One hole at infinite repulsion on a graph of five sites and five bonds

Four electrons, at most one to a site, move with the hopping T for each spin, whose one-particle matrix is also called T. For this Hamiltonian H, enclose the lowest eigenvalue E₀, and compare it with the fully polarized states, for
  (a) T = −(c₁†c₂ + c₂†c₃ + c₂†c₄ + c₂†c₅ + c₄†c₅ + h.c.)
  (b) T = −(2c₁†c₂ + 2c₂†c₃ + 3c₂†c₄ + 3c₂†c₅ + 2c₄†c₅ + h.c.)
  (c) T = −(c₁†c₂ + c₂†c₃ + 3c₂†c₄ + 3c₂†c₅ + c₄†c₅ + h.c.)
  (d) T = −(3c₁†c₂ + c₂†c₃ + 3c₂†c₄ + 3c₂†c₅ + 3c₄†c₅ + h.c.)

Bounds are rounded outwards (lower ones down, upper ones up). Percentages come from the rounded numbers as printed.

(a) Split a state by the hole's site. Each hop maps one part unitarily onto another, so by Cauchy–Schwarz the energy is at least that of one particle whose amplitudes are the parts' norms, with every hopping negative (Nagaoka). For a positive vector, the least ratio of image to vector bounds that matrix from below. The negative hoppings map (10, 23, 10, 17, 17) to (−23, −54, −23, −40, −40), so E₀ ≥ −40/17 ≥ −2.3530.

Among polarized electrons the hole moves with −T. For the hole's amplitudes x in a polarized state, xᵀ(2 − T)x = (1/2)(2x₁ + x₂)² + (1/2)(x₂ + 2x₃)² + (x₂ + x₄ + x₅)² + x₄² + x₅², so no polarized state lies below −2.

Pair the electrons instead, in singlets (i,j) = (c†ᵢ↑c†ⱼ↓ + c†ⱼ↑c†ᵢ↓)/√2, and add up one pairing for each site of the hole:
hole | singlets | amplitude a
1 | (2,3)(4,5) | 2
2 | (1,3)(4,5) | 5
3 | (1,2)(4,5) | 2
4 | (1,3)(2,5) | 4
5 | (1,3)(2,4) | 4
A hop moves one end of a singlet, and each loop of 2k sites by which two pairings differ gives their overlap a factor (−½)ᵏ⁻¹. The hops have the overlaps 1 on 1–2, 2–3, 2–4, 2–5, 4–5. So ⟨H⟩ = −2Σ |Tᵢⱼ|·overlap·aᵢaⱼ/Σ aᵢ² = −2(10 + 10 + 20 + 20 + 16)/65 = −152/65 ≤ −2.3384, and no ground state is fully polarized.

Hence −2.3530 ≤ E₀ ≤ −2.3384, a gap of 0.62% of the trial energy's depth below the spectrum's mean (at 0). Numerically (uncertified) E₀ ≈ −2.3429, so the lower bound has 69% of the slack.

(b) The negative hoppings map (3, 8, 3, 6, 6) to (−16, −48, −16, −36, −36), so E₀ ≥ −6.

For the hole's amplitudes x in a polarized state, xᵀ(5 − T)x = (1/5)(5x₁ + 2x₂)² + (1/5)(2x₂ + 5x₃)² + (1/5)(3x₂ + 5x₄ + 2x₅)² + (3/35)(3x₂ + 7x₅)² + (29/35)x₂², so no polarized state lies below −5.

Pair the electrons instead:
hole | singlets | amplitude a
1 | (2,3)(4,5) | 2
2 | (1,3)(4,5) | 6
3 | (1,2)(4,5) | 2
4 | (1,3)(2,5) | 5
5 | (1,3)(2,4) | 5
The hops have the overlaps 1 on 1–2, 2–3, 2–4, 2–5, 4–5. So ⟨H⟩ = −2(24 + 24 + 90 + 90 + 50)/94 = −278/47 ≤ −5.9148, and no ground state is fully polarized.

Hence −6 ≤ E₀ ≤ −5.9148, a gap of 1.4% of the trial energy's depth below the spectrum's mean (at 0). Numerically E₀ ≈ −5.9297, so the lower bound has 83% of the slack.

(c) The negative hoppings map (1, 4, 1, 3, 3) to (−4, −20, −4, −15, −15), so E₀ ≥ −5.

For the hole's amplitudes x in a polarized state, xᵀ(9/2 − T)x = (1/18)(9x₁ + 2x₂)² + (1/18)(2x₂ + 9x₃)² + (1/18)(6x₂ + 9x₄ + 2x₅)² + (7/198)(6x₂ + 11x₅)² + (155/198)x₂², so no polarized state lies below −9/2.

Pair the electrons instead:
hole | singlets | amplitude a
1 | (2,3)(4,5) | 1
2 | (1,3)(4,5) | 4
3 | (1,2)(4,5) | 1
4 | (1,3)(2,5) | 3
5 | (1,3)(2,4) | 3
The hops have the overlaps 1 on 1–2, 2–3, 2–4, 2–5, 4–5. So ⟨H⟩ = −2(4 + 4 + 36 + 36 + 9)/36 = −89/18 ≤ −4.9444, and no ground state is fully polarized.

Hence −5 ≤ E₀ ≤ −4.9444, a gap of 1.1% of the trial energy's depth below the spectrum's mean (at 0). Numerically E₀ ≈ −4.9549, so the lower bound has 81% of the slack.

(d) The negative hoppings map (11, 24, 4, 20, 20) to (−72, −157, −24, −132, −132), so E₀ ≥ −33/5 = −6.6.

For the hole's amplitudes x in a polarized state, xᵀ(5 − T)x = (1/5)(5x₁ + 3x₂)² + (1/5)(x₂ + 5x₃)² + 3(x₂ + x₄ + x₅)² + 2x₄² + 2x₅², so no polarized state lies below −5.

Pair the electrons instead:
hole | singlets | amplitude a
1 | (2,3)(4,5) | 3
2 | (1,3)(4,5) | 6
3 | (1,2)(4,5) | 1
4 | (1,3)(2,5) | 5
5 | (1,3)(2,4) | 5
The hops have the overlaps 1 on 1–2, 2–3, 2–4, 2–5, 4–5. So ⟨H⟩ = −2(54 + 6 + 90 + 90 + 75)/96 = −105/16 = −6.5625, and no ground state is fully polarized.

Hence −6.6 ≤ E₀ ≤ −6.5625, a gap of 0.57% of the trial energy's depth below the spectrum's mean (at 0). Numerically E₀ ≈ −6.5678, so the lower bound has 86% of the slack.